Testing the pair occupations of four fermion modes

Let pᵢ = ⟨nᵢ⟩ and pᵢⱼ = ⟨nᵢnⱼ⟩, in percent. Does any state, with any mixture of particle numbers, have these values?
  (a) p₁ = 52, p₂ = 18, p₃ = 52, p₄ = 46, p₁₂ = 0, p₁₃ = 18, p₁₄ = 20, p₂₃ = 12, p₂₄ = 2, p₃₄ = 14
  (b) p₁ = 66, p₂ = 70, p₃ = 72, p₄ = 74, p₁₂ = 58, p₁₃ = 52, p₁₄ = 40, p₂₃ = 56, p₂₄ = 52, p₃₄ = 46
  (c) p₁ = 35, p₂ = 40, p₃ = 50, p₄ = 35, p₁₂ = 15, p₁₃ = 10, p₁₄ = 5, p₂₃ = 15, p₂₄ = 0, p₃₄ = 10
  (d) p₁ = 60, p₂ = 20, p₃ = 35, p₄ = 30, p₁₂ = 10, p₁₃ = 35, p₁₄ = 5, p₂₃ = 10, p₂₄ = 10, p₃₄ = 5

(a) A two-body density matrix must obey the N-representability conditions D, G and Q. Their diagonal parts say that a pair's four outcomes have nonnegative probabilities, pᵢⱼ, pᵢ − pᵢⱼ, pⱼ − pᵢⱼ and 100 − pᵢ − pⱼ + pᵢⱼ:
modes | both | first only | second only | neither
1 2 | 0 | 52 | 18 | 30
1 3 | 18 | 34 | 34 | 14
1 4 | 20 | 32 | 26 | 22
2 3 | 12 | 6 | 40 | 42
2 4 | 2 | 16 | 44 | 38
3 4 | 14 | 38 | 32 | 16
For three modes, the unknown ⟨nᵢnⱼnₖ⟩ cancels between opposite outcomes. All three agree with probability 100 − pᵢ − pⱼ − pₖ + pᵢⱼ + pᵢₖ + pⱼₖ (the T1 condition), and i alone differs with pᵢ − pᵢⱼ − pᵢₖ + pⱼₖ (T2):
modes | agree | each alone differs
1 2 3 | 8 | 46, 24, 22
1 2 4 | 6 | 34, 36, 24
1 3 4 | 2 | 28, 40, 30
2 3 4 | 12 | 18, 28, 42

All pass. But X = n₁ + n₂ + n₃ + n₄ − 1 is a whole number, so X(X − 1)/2 ≥ 0. As n² = n, its mean in percent would be
  100 − p₁ − p₂ − p₃ − p₄ + p₁₂ + p₁₃ + p₁₄ + p₂₃ + p₂₄ + p₃₄ = 100 − 52 − 18 − 52 − 46 + 18 + 20 + 12 + 2 + 14 = −2,
so no state has these values.

(b) For pairs:
modes | both | first only | second only | neither
1 2 | 58 | 8 | 12 | 22
1 3 | 52 | 14 | 20 | 14
1 4 | 40 | 26 | 34 | 0
2 3 | 56 | 14 | 16 | 14
2 4 | 52 | 18 | 22 | 8
3 4 | 46 | 26 | 28 | 0
For triples:
modes | agree | each alone differs
1 2 3 | 58 | 12, 8, 22
1 2 4 | 40 | 20, 0, 40
1 3 4 | 26 | 20, 14, 40
2 3 4 | 38 | 8, 22, 32

All pass, and a mixture of occupations has these values: 14% 0001, 8% 0011, 12% 0111, 8% 1010, 14% 1101, 18% 1110, 26% 1111.

(c) For pairs:
modes | both | first only | second only | neither
1 2 | 15 | 20 | 25 | 40
1 3 | 10 | 25 | 40 | 25
1 4 | 5 | 30 | 30 | 35
2 3 | 15 | 25 | 35 | 25
2 4 | 0 | 40 | 35 | 25
3 4 | 10 | 40 | 25 | 25
For triples:
modes | agree | each alone differs
1 2 3 | 15 | 25, 20, 40
1 2 4 | 10 | 15, 30, 45
1 3 4 | 5 | 30, 35, 30
2 3 4 | 0 | 35, 25, 40

All pass. But X = n₁ + n₂ + n₃ + n₄ − 1 is a whole number, so X(X − 1)/2 ≥ 0. Its mean in percent would be
  100 − p₁ − p₂ − p₃ − p₄ + p₁₂ + p₁₃ + p₁₄ + p₂₃ + p₂₄ + p₃₄ = 100 − 35 − 40 − 50 − 35 + 15 + 10 + 5 + 15 + 10 = −5,
so no state has these values.

(d) For pairs:
modes | both | first only | second only | neither
1 2 | 10 | 50 | 10 | 30
1 3 | 35 | 25 | 0 | 40
1 4 | 5 | 55 | 25 | 15
2 3 | 10 | 10 | 25 | 55
2 4 | 10 | 10 | 20 | 60
3 4 | 5 | 30 | 25 | 40
For triples:
modes | agree | each alone differs
1 2 3 | 40 | 25, 35, 0
1 2 4 | 15 | 55, 5, 25
1 3 4 | 20 | 25, 0, 55
2 3 4 | 40 | 5, 30, 25

All pass, and a mixture of occupations has these values: 15% 0000, 15% 0001, 10% 0101, 25% 1000, 20% 1010, 5% 1011, 10% 1110.